Cutting a C₁₄H₁₄ hydrocarbon with one hexagon into fragments: lower bounds in the Hubbard model

The molecule is C₁₄H₁₄, with the SMILES C=CC=C1C=CC(=C)C(=CC=C)C1=C. Its 14 carbons, numbered in that order, have one π orbital each, and the 14 bonds are 1–2–…–8, 9–10–11–12, 13–14, 4–13, 7–9 and 9–13. The Hamiltonian is H = −t Σ hᵢⱼ + U Σ nᵢ↑nᵢ↓, where hᵢⱼ = Σσ (c†ᵢσ cⱼσ + h.c.) hops along a bond. Here t = 1 and U = 4, so energies are in units of t.

We bound E₀, the lowest energy of this finite lattice model with 14 π electrons, using interacting pieces of at most six atoms.

Bounds are rounded outwards (lower ones down, upper ones up). Gaps and percentages come from the printed numbers.

From above, the best determinant found, which breaks spin symmetry with |n↑ − n↓| up to 0.89, gives −6.477 and a matrix-product state of bond dimension 200 gives E₀ ≤ −7.933, with a hopping energy of −13.4. For a lower bound, put xᵢ = nᵢ − 1 and qᵢ = xᵢ²/2. Since Σxᵢ = 0, the on-site terms equal 4Σqᵢ. If H is cut into pieces, E₀ is at least the sum of their lowest eigenvalues, each taken over all electron numbers N and spins S (Anderson's bound).

Start with the stars (an atom and its neighbours). A piece that lies inside a larger one is dropped. Each term is shared equally among those of the 10 pieces that contain it. Like pieces share a row.

piece | how many | N, S | energy ≥
−h₁₂ − (1/2)h₂₃ + 4q₁ + 2q₂ + (4/3)q₃ | 2 | 3, 1/2 | −1.1479
−(1/2)(h₂₃ + h₃₄) + 2q₂ + (4/3)q₃ + q₄ | 2 | 3, 1/2 | −0.7762
−(1/2)(h₃₄ + h₄₅ + h₄,₁₃) + (4/3)(q₃ + q₅ + q₁₃) + q₄ | 2 | 4, 1 | −1.0868
−(1/2)(h₄₅ + h₅₆) + q₄ + (4/3)(q₅ + q₆) | 1 | 3, 1/2 | −0.8247
−(1/2)(h₄,₁₃ + h₉,₁₃) − h₁₃,₁₄ + q₄ + q₉ + (4/3)q₁₃ + 4q₁₄ | 1 | 4, 1 | −1.4428
−(1/2)(h₅₆ + h₆₇) + (4/3)(q₅ + q₆ + q₇) | 1 | 3, 1/2 | −0.7932
−(1/2)(h₆₇ + h₇₉) − h₇₈ + (4/3)(q₆ + q₇) + 4q₈ + q₉ | 1 | 4, 1 | −1.4254

So E₀ ≥ −2×1.1479 − 2×0.7762 − 2×1.0868 − 0.8247 − 1.4428 − 0.7932 − 1.4254 = −10.5079. The pieces' ground states disagree: ⟨h₆₇⟩ is 0.76 in {6, 7, 8, 9} but 1.22 in {5, 6, 7} (the trial state has 0.73), and ⟨q₉⟩ is 0.056 in {6, 7, 8, 9} but 0.175 in {7, 9, 10, 13} (the trial state has 0.120). Moving a little of a term to the piece where it contributes the higher energy raises the sum.

The next table tunes the shares, then adds a free-electron piece that spans the whole graph (its minimum is −Σ|one-electron levels|), and then lets overlapping pieces trade terms Sᵢ·Sⱼ, xᵢxⱼ and longer hops that cancel in the sum. A linking piece is a bond that those rings miss, with its neighbours if that makes at most six.

pieces | how many | atoms in each | equal | tuned | free piece | trades | gap/hopping energy | seconds
bonds | 14 | 2 | −17.51 | −17.31 | −13.63 | −13.63 | 43% | 2.8
stars | 10 | 3–4 | −10.51 | −9.08 | −9.08 | −8.99 | 7.9% | 3.3
connected triples | 18 | 3 | −11.63 | −10.52 | −10.37 | −10.28 | 18% | 5.9
hexagons with linking pieces | 7 | 4–6 | −10.55 | −8.73 | −8.73 | −8.59 | 4.9% | 11
connected sets of four | 27 | 4 | −11.86 | −8.83 | −8.83 | −8.68 | 5.6% | 27
bonds with all their neighbours | 10 | 4–6 | −10.44 | −8.61 | −8.61 | −8.48 | 4.1% | 28

For the bonds with all their neighbours, the three steps remove 73%, 0% and 5% of the equal shares' gap.

Here is a whole certificate on the bonds with all their neighbours, with the shares from the column “tuned” rounded. Three pieces are left with no terms. A piece's slack is its mean in the trial state less its bound.

piece | copies | N, S | energy ≥ | slack
−(h₁₂ + h₂₃) − 0.35h₃₄ + 4(q₁ + q₂) + 3.15q₃ − 0.3q₄ | 1 | 4, 0 | −1.535 | 0.074
−0.55h₃₄ − 0.9h₄₅ − 0.4h₄,₁₃ − 0.5h₅₆ + 0.8q₃ + 3.7q₄ + 3.6q₅ + 0.55q₆ − 0.1q₁₃ | 1 | 5, 1/2 | −1.422 | 0.202
−0.1(h₃₄ + h₄₅ + h₉,₁₃) − 0.2(h₄,₁₃ + h₁₃,₁₄) + 0.05q₃ + 0.75q₄ − 0.05q₉ + 0.85(q₁₃ + q₁₄) | 1 | 5, 1/2 or 7, 1/2 | −0.422 | 0.046
−0.4h₄,₁₃ − 0.35h₇₉ − 0.5h₉,₁₀ − 0.8(h₉,₁₃ + h₁₃,₁₄) − 0.15q₄ + 0.05q₇ + 3.45q₉ + 0.3q₁₀ + 3.25q₁₃ + 3.15q₁₄ | 1 | 5, 1/2 or 7, 1/2 | −1.689 | 0.159
−0.5h₅₆ − 0.9h₆₇ − 0.8h₇₈ − 0.4h₇₉ + 0.4q₅ + 3.4q₆ + 3.1q₇ + 3.15q₈ − 0.1q₉ | 1 | 4, 0 or 6, 0 | −1.620 | 0.113
−0.1(h₆₇ + h₉,₁₃) − 0.2h₇₈ − 0.25h₇₉ − 0.15h₉,₁₀ + 0.05q₆ + 0.85(q₇ + q₈) + 1.05q₉ + 0.15q₁₀ | 1 | 6, 0 | −0.456 | 0.048
−0.35h₉,₁₀ − (h₁₀,₁₁ + h₁₁,₁₂) − 0.35q₉ + 3.55q₁₀ + 4(q₁₁ + q₁₂) | 1 | 3, 1/2 or 5, 1/2 | −1.505 | 0.074

So E₀ ≥ −1.535 − 1.422 − 0.422 − 1.689 − 1.620 − 0.456 − 1.505 = −8.649. The slacks add up to 0.716, which is this certificate's gap, and 28% of that lies in the piece on {3, 4, 5, 6, 13}. The best entry in the table of all the cuts gives −8.48 ≤ E₀ ≤ −7.933.